Replacing the long-range repulsion in a 14-dot piece of the square lattice by a short-range lower bound

The dots, with one orbital each, lie on a square grid:

 1   2   3   4   5
 6   7       8   9
    10  11  12
    13  14

The 17 nearest-neighbour bonds are 1–2–3–4–5, 6–7, 8–9, 10–11–12, 13–14, 1–6, 2–7, 4–8, 5–9, 7–10, 8–12, 10–13 and 11–14. The Hamiltonian is H = −t Σ hᵢⱼ + U Σ nᵢ↑nᵢ↓ + Σ Vᵢⱼnᵢnⱼ, where hᵢⱼ = Σσ (c†ᵢσ cⱼσ + h.c.) hops along a bond. Here t = 1 and U = 8, so energies are in units of t. The last sum has each pair of dots once. At r spacings apart, Vᵢⱼ is 2/r rounded to 0.01.

E₀ is the lowest energy of this finite extended Hubbard model with three electrons. How much of the repulsion can a short-range model keep, while staying below it as an operator?

Bounds are rounded outwards (lower ones down, upper ones up), and the uniform repulsion W is rounded down. Errors come from the printed numbers.

Up to one-body terms the repulsion is ½Σᵢⱼ Vᵢⱼnᵢnⱼ, with Vᵢᵢ = U. Some of its rows are:
dot 1: 8.00, 2.00, 1.00, 0.67, 0.50, 2.00, 1.41, 0.63, 0.49, 0.89, 0.71, 0.55, 0.63, 0.55
dot 2: 2.00, 8.00, 2.00, 1.00, 0.67, 1.41, 2.00, 0.89, 0.63, 1.00, 0.89, 0.71, 0.67, 0.63
dot 3: 1.00, 2.00, 8.00, 2.00, 1.00, 0.89, 1.41, 1.41, 0.89, 0.89, 1.00, 0.89, 0.63, 0.67
dot 4: 0.67, 1.00, 2.00, 8.00, 2.00, 0.63, 0.89, 2.00, 1.41, 0.71, 0.89, 1.00, 0.55, 0.63
dot 5: 0.50, 0.67, 1.00, 2.00, 8.00, 0.49, 0.63, 1.41, 2.00, 0.55, 0.71, 0.89, 0.47, 0.55
dot 6: 2.00, 1.41, 0.89, 0.63, 0.49, 8.00, 2.00, 0.67, 0.50, 1.41, 0.89, 0.63, 0.89, 0.71

Put xᵢ = nᵢ − ρᵢ, with ρ = (0.28, 0.27, 0.08, 0.25, 0.27, 0.2, 0.2, 0.2, 0.23, 0.23, 0.22, 0.07, 0.25, 0.25) rounded from the density of H's numerical ground state, so that Σxᵢ = 0; all eigenvalues below are on such neutral vectors. If V − W is positive semidefinite on them, dropping ½x·(V − W)x can only lower the energy. This is Onsager's argument, and it leaves the repulsion W and a one-body potential. The simpler model's ground state, tried in the full H, also gives an upper bound. A uniform on-site W can be as large as V's least eigenvalue, 5.241, whose charge pattern is (0.30, −0.50, 0.34, −0.37, 0.22, −0.23, 0.38, 0.19, −0.14, −0.26, 0.07, −0.09, 0.15, −0.06). With W = 5.24, the dropped term's mean in H's numerical ground state is spread over V's eigenvectors as follows.

eigenvalue v | ⟨x²⟩ along it | ½(v − 5.24)⟨x²⟩
5.241 | 0.2240 | 0.0001
5.270 | 0.2288 | 0.003
5.378 | 0.2156 | 0.015
5.720 | 0.1682 | 0.040
5.783 | 0.1763 | 0.048
6.016 | 0.2343 | 0.091
6.314 | 0.2402 | 0.129
6.418 | 0.2384 | 0.140
7.028 | 0.2124 | 0.190
7.557 | 0.1472 | 0.171
7.605 | 0.1592 | 0.188
10.397 | 0.0441 | 0.114
11.217 | 0.0266 | 0.079

A small semidefinite program then chooses, for each of three ranges, a W that is positive semidefinite on neutral vectors and makes that mean nearly least, and V − W ⪰ 0 is checked exactly after rounding. The longest-ranged W is not shown. The table has each entry where some W isn't 0.

dot or pair | V | W on-site | W up to one bond
1 | 8.00 | 5.55 | 6.93
2 | 8.00 | 4.97 | 6.40
3 | 8.00 | 5.29 | 6.11
4 | 8.00 | 4.88 | 6.25
5 | 8.00 | 5.57 | 6.92
6 | 8.00 | 5.48 | 6.08
7 | 8.00 | 5.21 | 5.90
8 | 8.00 | 5.17 | 5.84
9 | 8.00 | 5.46 | 6.39
10 | 8.00 | 5.02 | 6.15
11 | 8.00 | 5.13 | 5.67
12 | 8.00 | 5.92 | 5.70
13 | 8.00 | 5.43 | 6.82
14 | 8.00 | 5.58 | 6.37
1–2 | 2.00 | 0 | 0.76
1–6 | 2.00 | 0 | 0.76
2–3 | 2.00 | 0 | 0.66
2–7 | 2.00 | 0 | 0.32
3–4 | 2.00 | 0 | 0.61
4–5 | 2.00 | 0 | 0.69
4–8 | 2.00 | 0 | 0.28
5–9 | 2.00 | 0 | 0.82
6–7 | 2.00 | 0 | 0.32
7–10 | 2.00 | 0 | 0.57
8–9 | 2.00 | 0 | 0.36
8–12 | 2.00 | 0 | 0.45
10–11 | 2.00 | 0 | 0.33
10–13 | 2.00 | 0 | 0.61
11–12 | 2.00 | 0 | 0.44
11–14 | 2.00 | 0 | 0.31
13–14 | 2.00 | 0 | 0.73

Each interacting model's energy is certified by Cholesky factorization in every spin sector, in about 0.2 s. The best determinant found gives −4.1974, which is 0.0664 above the last row's upper bound. Errors are measured from that bound, as shares of this correlation energy.

W | largest eigenvalue of V − W | dropped term's mean in H's state | Σ⟨nᵢ↑nᵢ↓⟩ in the simpler model | E₀ ≥ | E₀ ≤ | lower bound's error
none (Hartree) | 11.22 | 7.275 | 0.17 | −12.2166 | −2.6942 | 11977%
uniform on-site | 5.98 | 1.208 | 0.02 | −5.5642 | −4.0959 | 1958%
on-site | 5.91 | 1.131 | 0.02 | −5.4883 | −4.0962 | 1844%
up to one bond | 3.82 | 0.361 | 0.01 | −4.6691 | −4.2009 | 610%
up to two bonds | 1.90 | 0.151 | 0.01 | −4.4184 | −4.2595 | 233%
all of V | 0.00 | 0.000 | 0.01 | −4.2639 | −4.2638 | –

Cutting V off in the fluctuations x, while keeping the one-body potential, isn't safe. Taking U alone or U and the bonds' Vᵢⱼ as W leaves least eigenvalues of −2.76 and −2.50 in V − W, and gives energies of about −2.317 and −3.702, both above E₀.